The second electron miniband of a CdZnSe/ZnSe superlattice with eight layers in 26 nm

At zero in-plane momentum, an electron's envelope u(z) has H = −(d/dz) p (d/dz) + V, with p = (38.1/m) meV nm² for a relative mass m. These model layers repeat without end:

layer | material | d (nm) | V (meV) | m
1 | ZnSe | 2 | 250 | 0.16
2 | Cd0.3Zn0.7Se | 3.5 | 0 | 0.14
3 | ZnSe | 2.5 | 250 | 0.16
4 | Cd0.3Zn0.7Se | 5 | 0 | 0.14
5 | ZnSe | 2 | 250 | 0.16
6 | Cd0.3Zn0.7Se | 5 | 0 | 0.14
7 | ZnSe | 2 | 250 | 0.16
8 | Cd0.3Zn0.7Se | 4 | 0 | 0.14

Enclose miniband 2 for all Bloch vectors, in meV.

All bounds are rounded outwards (lower ones down, upper ones up). Widths, gaps and percentages come from the printed bounds.

A free (Neumann) cut lets u jump, so it can only lower the levels. A hard (Dirichlet) one forces u = 0, and can only raise them. Neither leaves any dependence on the Bloch vector. Cutting all eight interfaces leaves boxes with levels V + p(jπ/d)², from j = 0 if free and j = 1 if hard. Here p ≈ 238.1, 272.14, 238.1, 272.14, 238.1, 272.14, 238.1, 272.14 and pπ²/d² ≈ 587.5, 219.3, 376.0, 107.4, 587.5, 107.4, 587.5, 167.9. Rounded outwards, the free levels start 0, 0, 0 and the hard ones 108, 108, 168.

Cutting through the middles of layers 1, 3, 5 and 7 leaves four wells.

between layers | lowest free levels ≥ | lowest hard levels ≤
1 and 3 | 66.26 | 94.67
3 and 5 | 43.87, 164.77 | 57.71, 229.34
5 and 7 | 42.44, 161.99 | 59.42, 237.00
7 and 1 | 55.21 | 81.96

Sorted, these put miniband 2 in [43.87, 59.42] and miniband 3 above 55.21, which doesn't separate them.

Each level is certified by a count. A layer's solution with end values u and w gives ⟨H − E⟩ = a(u² + w²) − 2buw, where q = √(|E − V|/p), a = pq cot qd and b = pq/sin qd (hyperbolic if E < V). Adding these forms gives an exact Schur complement, a cyclic matrix in which neighbouring interfaces couple by −b (the last by +b if u is antiperiodic). So the levels below E number Σ ⌊qd/π⌋, over layers with E > V, plus that matrix's negative pivots (Wittrick–Williams).

By Floquet theory the bottom of miniband 2 is the second antiperiodic level. At E = 52.88, with p and q unrounded in the later columns:

layer | E − V | q | qd | a | b
1 | −197.12 | 0.9098 | 1.820 | 228.345 | 72.125
2 | 52.88 | 0.4408 | 1.543 | 3.357 | 120.009
3 | −197.12 | 0.9098 | 2.275 | 221.286 | 45.037
4 | 52.88 | 0.4408 | 2.204 | −88.061 | 148.814
5 | −197.12 | 0.9098 | 1.820 | 228.345 | 72.125
6 | 52.88 | 0.4408 | 2.204 | −88.061 | 148.814
7 | −197.12 | 0.9098 | 1.820 | 228.345 | 72.125
8 | 52.88 | 0.4408 | 1.763 | −23.373 | 122.218

From the interface before layer 1, the diagonal is 204.972, 231.702, 224.643, 133.225, 140.284, 140.284, 140.284, 204.972 and the corner entry 122.218. These rounded entries have pivots 205, 206, 155, 120, −44.1, 258, 54.6, 0.51, of the same signs as the exact ones, so the count is 0 + 1 = 1 and the bottom is above 52.88.

The top of miniband 2 is the second periodic level. At E = 53.51:

layer | E − V | q | qd | a | b
1 | −196.49 | 0.9084 | 1.817 | 228.0493 | 72.2309
2 | 53.51 | 0.4434 | 1.552 | 2.2705 | 120.6960
3 | −196.49 | 0.9084 | 2.271 | 220.9664 | 45.1328
4 | 53.51 | 0.4434 | 2.217 | −91.0391 | 151.1638
5 | −196.49 | 0.9084 | 1.817 | 228.0493 | 72.2309
6 | 53.51 | 0.4434 | 2.217 | −91.0391 | 151.1638
7 | −196.49 | 0.9084 | 1.817 | 228.0493 | 72.2309
8 | 53.51 | 0.4434 | 1.774 | −24.8264 | 123.2019

From the interface before layer 1, the diagonal is 203.2229, 230.3198, 223.2369, 129.9273, 137.0102, 137.0102, 137.0102, 203.2229 and the corner entry −123.2019. These rounded entries have pivots 203, 205, 152, 117, −59.1, 225, 35.6, −0.045, of the same signs as the exact ones, so the count is 0 + 2 = 2 and the top is below 53.51.

Bisecting on the same count gives the levels for each choice of cut:

cut at | bottom ≥ | top ≤ | excess over the last row's width | time
every interface | 0 | 108 | 1.7×10⁴% | –
every barrier | 43.87 | 59.42 | 2392% | 0.5 s
middle of layer 1 only | 52.760 | 53.589 | 33% | 0.1 s on average
middle of layer 2 only | 52.864 | 53.574 | 14% | –
middle of layer 3 only | 52.00 | 55.40 | 445% | –
middle of layer 4 only | 49.6 | 65.1 | 2384% | –
middle of layer 5 only | 45.89 | 54.06 | 1209% | –
middle of layer 6 only | 47.6 | 63.6 | 2464% | –
middle of layer 7 only | 52.30 | 57.22 | 688% | –
middle of layer 8 only | 52.58 | 54.21 | 161% | –
no cut | 52.886 | 53.510 | – | 0.1 s

The free cut in layer 5 loses about 7.0 at the bottom. Adding γu² just after it and subtracting γu² just before it changes nothing in the uncut crystal, but makes the bound 52.433 at γ = −890, 52.886 at γ = −1800 and 52.672 at γ = −3600 meV nm. These γ are chosen from the uncut crystal's edge state, as about half, once and twice its p(du/dz)/u ≈ −1775 there.

With no cut, the bottom is also at most 52.887 and the top at least 53.509, so the width lies in [0.622, 0.624]. Miniband 1 ends in [45.570, 45.571], so the gap below lies in [7.315, 7.317]. Miniband 3 starts in [65.016, 65.017], so the gap above lies in [11.506, 11.508].